Vibrational levels v = 0 to 7 of ³¹P¹⁶O

The ²Π state of ³¹P¹⁶O, not rotating and with electron spin ignored, is modelled in cm⁻¹ on the whole line by

H = −6.393 d²/dx² + V, V = 58700y² − 1000y³ + 7000y⁶, y = 1 − e⁻ˣ < 1.

Here x = 2(r − 1.489) for a bond length r in Å, and the reduced mass 10.548 u gives the kinetic coefficient K = 6.393. V was fitted to CCSD(T)/def2-TZVPP energies from 1.30 to 1.76 Å (rms error 4 cm⁻¹ about its unrounded minimum) and made to keep a single well outside that range; the rounded numbers define H.

Enclose the eigenvalues E₀ < … < E₇. Could a single Morse curve have these 8 levels? All claims are about this model, not about experiment.

Bounds, including derived ones and any figure marked "at least", are rounded outwards (lower ones down, upper ones up). Unless stated otherwise, widths and differences come from the printed numbers.

A lower bound on E₇ from a trial function needs one on E₈ first. The Morse curve M = 58700(y − 0.0006)² − 8 lies under V, since V − M ≈ 7.979 + 70.44y − 1000y³ + 7000y⁶ is never negative for y ≤ 1 (Sturm's theorem). Its levels, 1224.449(v + ½) − 6.393(v + ½)² − 8, are lower bounds by the min–max principle: E₀ ≥ 602.6, E₁ ≥ 1814.2, E₂ ≥ 3013.1, E₃ ≥ 4199.2, E₄ ≥ 5372.5, E₅ ≥ 6533.0, E₆ ≥ 7680.8, E₇ ≥ 8815.7 and E₈ ≥ 9937.9.

As trial functions take φ_v = exp(−(95.33 − v)x − 95.9e⁻ˣ) L_v^(190.66 − 2v)(191.8e⁻ˣ), with L a Laguerre polynomial. They are the eigenfunctions of a Morse curve close to 58795(y − 0.00073)², and their mean energies ε and variances σ² are rational. Kato's inequalities, ε − σ²/(β − ε) ≤ E_v ≤ ε + σ²/(ε − α) for E_(v−1) ≤ α < ε < β ≤ E_(v+1), pass each level's best bound so far to its neighbour. Going down, the first step is 8828.2861 − 204.35/(9937.9 − 8828.2861) for E₇. Going up from E₀ ≤ 611.002, the first step is 1823.1399 + 58.62/1212.1379 for E₁.

v | ε | σ² | lower | upper
0 | 611.0013 | 26.56 | 610.979 | 611.002
1 | 1823.1399 | 58.62 | 1823.090 | 1823.189
2 | 3022.3454 | 61.69 | 3022.293 | 3022.397
3 | 4208.7330 | 53.55 | 4208.687 | 4208.779
4 | 5382.4146 | 50.04 | 5382.371 | 5382.458
5 | 6543.4982 | 65.35 | 6543.441 | 6543.555
6 | 7692.0884 | 112.5 | 7691.989 | 7692.187
7 | 8828.2861 | 204.35 | 8828.101 | 8828.466

Lehmann's method uses all functions at once: if (H − λ)(H − 9937.9) is negative on a j-dimensional space, at least j levels lie between λ and 9937.9, and as at most 8 lie below that, E_(8−j) > λ. Take exp(−(88.33 + k)x − 95.9e⁻ˣ) for k = 0, …, N − 1, which span φ₀ to φ₇ at N = 8. With Ritz values from above, the widths for some of the levels, in parts per million of the fundamental (1212 cm⁻¹), are as follows. The first row is the table above, and the others are taken before rounding. Only the first row's time includes optimizing the exponents.

functions | E₀ | E₁ | E₃ | E₅ | E₆ | E₇ | time
one each | 19 | 82 | 76 | 94 | 160 | 300 | 800 ms
N = 8 | <0.001 | 0.0016 | 0.32 | 12 | 30 | 130 | 8 ms
N = 12 | <0.001 | <0.001 | <0.001 | 0.0053 | 0.17 | 0.69 | 10 ms
N = 16 | <0.001 | <0.001 | <0.001 | <0.001 | <0.001 | <0.001 | 20 ms

For v = 2, 3 and 4, ε is provably below E_v (by up to 0.0049), so the mean alone would have been a false upper bound. The best of these enclosures for ³¹P¹⁶O, rounded outwards, are:

v | E_v | E_v − 2E_(v−1) + E_(v−2)
0 | [610.9803, 610.9804] | –
1 | [1823.1345, 1823.1346] | –
2 | [3022.3484, 3022.3485] | [−12.9405, −12.9401]
3 | [4208.7379, 4208.7380] | [−12.8246, −12.8242]
4 | [5382.4152, 5382.4153] | [−12.7124, −12.7120]
5 | [6543.4889, 6543.4890] | [−12.6038, −12.6034]
6 | [7692.0636, 7692.0637] | [−12.4992, −12.4988]
7 | [8828.2401, 8828.2402] | [−12.3984, −12.3980]

A Morse spectrum has equal second differences, so these levels are not one. Extrapolating it from the lowest three gives 21E₂ − 35E₁ + 15E₀ for v = 7. That lies in [8824.3099, 8824.3170], and is too low by at least 3.9 cm⁻¹.

Gaps and ratios use the printed bounds unless stated. Intermediate decimals and uncertified values are each rounded from full precision.